Band bottom of a hexagonal array of antidots with space group P6₄

A particle in the infinite continuum has H = −∇²/(4π²) + V. The cell is spanned by two unit vectors 120° apart and a perpendicular one of length 1.6. With centres in fractional coordinates, V = 1 in balls of radius 0.14 centred at (0.1, 0.3, 1/3), (0.2, 0.9, 0), (0.3, 0.2, 2/3), (0.7, 0.8, 2/3), (0.8, 0.1, 0) and (0.9, 0.7, 1/3); and V = 0 elsewhere. Bound its least energy E₀.

Bounds are rounded outwards (lower ones down, upper ones up), and each term in a sum's upper bound is rounded up. Percentage widths come from the printed numbers.

The balls fill f = 6×(4π/3)×0.14³/(1.6×√3/2) ≈ 0.0497707 of the cell. So ⟨V⟩ ≈ 0.0497707, its variance is σ² ≈ 0.047294, and 0 ≤ E₀ ≤ 0.04978. Wave vectors are listed in the reciprocal basis, so exp(2πi G·r) is periodic for integers G = (h, j, l), and |G|² = (4/3)[h² + hj + j² + (75/256)l²]. The ground state is periodic, and every wave but the constant has kinetic energy t = |G|² ≥ 0.390625. Temple's bound is ⟨V⟩ − σ²/(0.390625 − ⟨V⟩) ≥ −0.089, no better than min V. Capping all those t at 0.390625 lowers H to 0.390625 + V minus 0.390625 times the projector on the constant. So E is a lower bound if 0.390625 + V − E is positive, with harmonic mean at least 0.390625. At E = 0.01412 that mean is 1/(0.0497707/1.376505 + 0.9502293/0.376505) ≈ 0.390629.

The Fourier coefficients are V(G) = V f F S, where F = 3(sin x − x cos x)/x³ at x = 2π|G| × radius, and S is the mean of exp(−2πi G·r) over the centres. Let w sum |V(G)|² over a set of equivalent G, so that by Parseval the w total σ². Among the first shells, it vanishes for (0, 0, 1) and (0, 0, 2). Off the constant, H ≥ t, so by the Schur complement any E below 0.390625 with Σ w/(t − E) ≤ ⟨V⟩ − E is a lower bound. Try E = 0.03788, with F and w calculated from unrounded values:

G | count | t | x | F | S | w | w/(t − 0.03788) ≤
(1, 0, 0) | 6 | 4/3 | 1.02 | 0.901 | 0.270 | 0.0008766 | 0.000677
(1, 0, 1) | 12 | 331/192 | 1.15 | 0.873 | 0.020 − 0.323i | 0.0023676 | 0.001405
(1, 0, 2) | 12 | 139/48 | 1.50 | 0.793 | 0.020 + 0.323i | 0.001955 | 0.000685
(0, 0, 3) | 2 | 225/64 | 1.65 | 0.753 | 1 | 0.0028099 | 0.000808
(1, 1, 0) | 6 | 4 | 1.76 | 0.723 | −0.333 | 0.0008628 | 0.000218
(1, 1, 1) | 12 | 281/64 | 1.84 | 0.699 | 0.571 − 0.055i | 0.0047823 | 0.001099

The remaining 0.03364, or 71% of σ², has t ≥ 931/192 and adds at most 0.006993. The total, 0.011885, is under ⟨V⟩ − E ≥ 0.011890, so E₀ ≥ 0.03788, which beats 0.01412.

Now keep all waves below t = Λ, and write [g] for a function's matrix in them. Schur's bound subtracts ([V²] − [V]²)/(Λ − E) from [V]. Capping the kinetic energy at Λ replaces [V] by [1/(Λ + V − E)]⁻¹ − Λ + E, since a positive g is at least [1/g]⁻¹. Either way, E is a lower bound if t plus that matrix has no eigenvalue below E.

waves | Λ | Ritz (upper) | Schur | capped | width/(⟨V⟩ − E₀) | time
1 | 0.391 | 0.050 | −0.057 | 0.014 | 537% | 4 ms
23 | 2.90 | 0.048 | 0.033 | 0.036 | 179% | 6 ms
43 | 4.39 | 0.0463 | 0.0385 | 0.0397 | 98% | 10 ms
135 | 8.85 | 0.0439 | 0.0418 | 0.0419 | 30% | 52 ms
391 | 52/3 | 0.04313 | 0.04256 | 0.04258 | 8.2% | 0.6 s
989 | 31.1 | 0.04307 | 0.04279 | 0.04279 | 4.2% | 9.4 s

So 0.04279 ≤ E₀ ≤ 0.04307. The table's percentages take ⟨V⟩ − E₀ as 0.0067007. From 135 waves on, the width falls about as Λ^−1.6. The Ritz state has kinetic energy 0.0058, and 3.7% of its weight in the balls, which fill 5.0%.

Second-order perturbation theory has Σw/t ≈ 0.0006575 + 0.0013734 + 0.0006751 + 0.0007993 + 0.0002157 + 0.0010892, plus at most 0.006938. Its energy, in [0.03802, 0.04497], isn't placed on either side of E₀ by these bounds.

At other strengths:

V scaled by | ⟨V⟩ | capped, one wave | E₀ from 391 waves
−1 | −0.04977 | −0.63977 | [−0.05957, −0.05863]
0.25 | 0.01244 | 0.00767 | [0.011942, 0.011984]
1 | 0.04977 | 0.01412 | [0.04258, 0.04313]
4 | 0.19908 | 0.01778 | [0.1179, 0.1229]